A sum of squares for the transverse-field Ising model on an open chain of four sites

Each site has a spin ½ with Pauli matrices X, Y, Z, and a string is a product of these. Enclose the lowest eigenvalue E₀ of
  (a) H = −Z₁Z₂ − 3Z₂Z₃ − Z₃Z₄ − X₁ − 2X₂ − 2X₃ − X₄
  (b) H = Z₁Z₂ + Z₂Z₃ + Z₃Z₄ − 3X₁ − 3X₂ − 3X₃ − 3X₄
  (c) H = Z₁Z₂ + 2Z₂Z₃ + Z₃Z₄ − X₁ − X₂ − X₃ − X₄

Bounds are rounded outwards (lower ones down, upper ones up). Unless stated otherwise, percentages come from the rounded numbers as printed.

(a) Giving each term its own lowest eigenvalue, E₀ ≥ −11. The aim is to write the energy as a constant plus squares A†A, whose means cannot be negative. H is unchanged by the site permutation (1 4)(2 3). Average the ground state over the group that this generates, and write ≃ between operators that then have equal means. Then H ≃ −2Z₁Z₂ − 3Z₂Z₃ − 2X₁ − 4X₂. In A†A, two strings with real coefficients leave a cross term only if they commute, and a relative factor i reverses that. Take
  A₁ = 4 − 2Z₃Z₄ − 3X₄ − 2iY₂Z₃ + 2iZ₂Y₃
    A₁†A₁ = 37 − 16Z₃Z₄ − 24X₄ − 8Z₂X₃Z₄ − 8X₂X₃ ≃ 37 − 16Z₁Z₂ − 24X₁ − 8Z₁X₂Z₃ − 8X₂X₃
  A₂ = 9 − 6Z₂Z₃ − 2X₂ − 6X₃ − 2iY₃Z₄
    A₂†A₂ = 161 − 108Z₂Z₃ − 36X₂ − 108X₃ + 24Z₂X₃Z₄ + 24X₂X₃ − 24Z₃Z₄ ≃ 161 − 108Z₂Z₃ − 144X₂ + 24Z₁X₂Z₃ + 24X₂X₃ − 24Z₁Z₂
Let W = 3A₁†A₁ + A₂†A₂, and compare it with the energy term by term:
operator | coefficient in W | in 36H
Z₁Z₂ | 3·(−16) − 24 = −72 | −72
Z₂Z₃ | −108 | −108
X₁ | 3·(−24) = −72 | −72
X₂ | −144 | −144
Z₁X₂Z₃ | 3·(−8) + 24 = 0 | 0
X₂X₃ | 3·(−8) + 24 = 0 | 0
1 | 3·37 + 161 = 272 | 0
So 36H ≃ W − 272. As ⟨W⟩ ≥ 0, E₀ ≥ −68/9 ≥ −7.5556.

For an upper bound, start from the state with X₁ = X₂ = X₃ = X₄ = 1. With c = cos θ and s = sin θ, U = exp(iθG/2) has U†PU = cP + i·sPG if P anticommutes with G. Apply U in turn for
  G = Y₂Z₃, c₁ = 4/5, s₁ = 3/5
  G = Z₃Y₄, c₂ = 12/13, s₂ = 5/13
  G = Y₁Z₂, c₃ = 12/13, s₃ = 5/13
Only products of the fixed strings have nonzero means in the starting state, so ⟨Z₁Z₂⟩ = s₃ = 5/13, ⟨Z₂Z₃⟩ = s₁ = 3/5, ⟨Z₃Z₄⟩ = s₂ = 5/13, ⟨X₁⟩ = c₃ = 12/13, ⟨X₂⟩ = c₁c₃ = 48/65, ⟨X₃⟩ = c₁c₂ = 48/65, ⟨X₄⟩ = c₂ = 12/13. This gives ⟨H⟩ = −5/13 − 3·(3/5) − 5/13 − 12/13 − 2·(48/65) − 2·(48/65) − 12/13 = −479/65 ≤ −7.3692.

Hence −7.5556 ≤ E₀ ≤ −7.3692, a gap of 2.5% of the trial energy's depth below the spectrum's mean (at 0). Numerically (uncertified) E₀ ≈ −7.4317, so the lower bound has 66% of the slack. Of the unrounded lower bound's slack in the ground state, in shares rounded to add up, the squares in turn hold 82%, 18%.

(b) Term by term, E₀ ≥ −15. Average as before. Then H ≃ 2Z₁Z₂ + Z₂Z₃ − 6X₁ − 6X₂. Take
  A₁ = 6 + Z₂Z₃ − 6X₁ + iY₁Z₂ − iY₂Z₃
    A₁†A₁ = 75 + 12Z₂Z₃ − 72X₁ − 12X₁Z₂Z₃ − 2X₂ + 12Z₁Z₂
  A₂ = 5Z₂Z₃ + X₁ − 5iY₂Z₃ + Z₁Z₃
    A₂†A₂ = 52 + 10X₁Z₂Z₃ − 50X₂ + 10Z₁Z₂
Let W = 5A₁†A₁ + 6A₂†A₂:
operator | in W | in 60H
Z₁Z₂ | 5·12 + 6·10 = 120 | 120
Z₂Z₃ | 5·12 = 60 | 60
X₁ | 5·(−72) = −360 | −360
X₂ | 5·(−2) + 6·(−50) = −310 | −360
X₁Z₂Z₃ | 5·(−12) + 6·10 = 0 | 0
1 | 5·75 + 6·52 = 687 | 0
So 60H ≃ W − 687 − 50X₂. As ⟨W⟩ ≥ 0 and no string's mean exceeds 1 in size, E₀ ≥ (−687 − 50)/60 = −737/60 ≥ −12.2834.

For an upper bound, take these blocks side by side (unnormalized, with Z = 1 on ↑):
  5|↑↑⟩ + 6|↑↓⟩ + 6|↓↑⟩ + 5|↓↓⟩ on sites 1 and 2, with ⟨X₁⟩ = ⟨X₂⟩ = 60/61, ⟨Z₂⟩ = 0, ⟨Z₁Z₂⟩ = −11/61
  5|↑↑⟩ + 6|↑↓⟩ + 6|↓↑⟩ + 5|↓↓⟩ on sites 3 and 4, with ⟨X₃⟩ = ⟨X₄⟩ = 60/61, ⟨Z₃⟩ = 0, ⟨Z₃Z₄⟩ = −11/61
A term's mean is the product of its parts' means in the blocks. This gives ⟨H⟩ = −11/61 − 11/61 − 3·(60/61) − 3·(60/61) − 3·(60/61) − 3·(60/61) = −742/61 ≤ −12.1639.

Hence −12.2834 ≤ E₀ ≤ −12.1639, a gap of 0.98% of the trial energy's depth below the spectrum's mean (at 0). Numerically E₀ ≈ −12.2506, so the upper bound has 73% of the slack. The squares hold 4%, 25%, and the leftover terms 71%.

(c) Term by term, E₀ ≥ −8. Average as before. Then H ≃ 2Z₁Z₂ + 2Z₂Z₃ − 2X₁ − 2X₂. Take
  A₁ = 3 + 5Z₃Z₄ − iZ₂Y₃ − 4iZ₃Y₄
    A₁†A₁ = 51 + 30Z₃Z₄ − 10Z₂X₃Z₄ − 40X₄ ≃ 51 + 30Z₁Z₂ − 10Z₁X₂Z₃ − 40X₁
  A₂ = 4 + 3Z₂Z₃ − 3X₃ + iY₃Z₄
    A₂†A₂ = 35 + 24Z₂Z₃ − 24X₃ + 6Z₂X₃Z₄ + 6Z₃Z₄ ≃ 35 + 24Z₂Z₃ − 24X₂ + 6Z₁X₂Z₃ + 6Z₁Z₂
Let W = 3A₁†A₁ + 5A₂†A₂:
operator | in W | in 60H
Z₁Z₂ | 3·30 + 5·6 = 120 | 120
Z₂Z₃ | 5·24 = 120 | 120
X₁ | 3·(−40) = −120 | −120
X₂ | 5·(−24) = −120 | −120
Z₁X₂Z₃ | 3·(−10) + 5·6 = 0 | 0
1 | 3·51 + 5·35 = 328 | 0
So 60H ≃ W − 328. Thus E₀ ≥ −82/15 ≥ −5.4667.

For an upper bound, start from the state with X₁ = X₂ = X₃ = X₄ = 1. Apply U in turn for
  G = Y₂Z₃, c₁ = 21/29, s₁ = −20/29
  G = Z₃Y₄, c₂ = 15/17, s₂ = −8/17
  G = Y₁Z₂, c₃ = 15/17, s₃ = −8/17
Then ⟨Z₁Z₂⟩ = s₃ = −8/17, ⟨Z₂Z₃⟩ = s₁ = −20/29, ⟨Z₃Z₄⟩ = s₂ = −8/17, ⟨X₁⟩ = c₃ = 15/17, ⟨X₂⟩ = c₁c₃ = 315/493, ⟨X₃⟩ = c₁c₂ = 315/493, ⟨X₄⟩ = c₂ = 15/17. This gives ⟨H⟩ = −8/17 + 2·(−20/29) − 8/17 − 15/17 − 315/493 − 315/493 − 15/17 = −2644/493 ≤ −5.3630.

Hence −5.4667 ≤ E₀ ≤ −5.3630, a gap of 1.9% of the trial energy's depth below the spectrum's mean (at 0). Numerically E₀ ≈ −5.4304, so the upper bound has 65% of the slack. The squares hold 30%, 70%.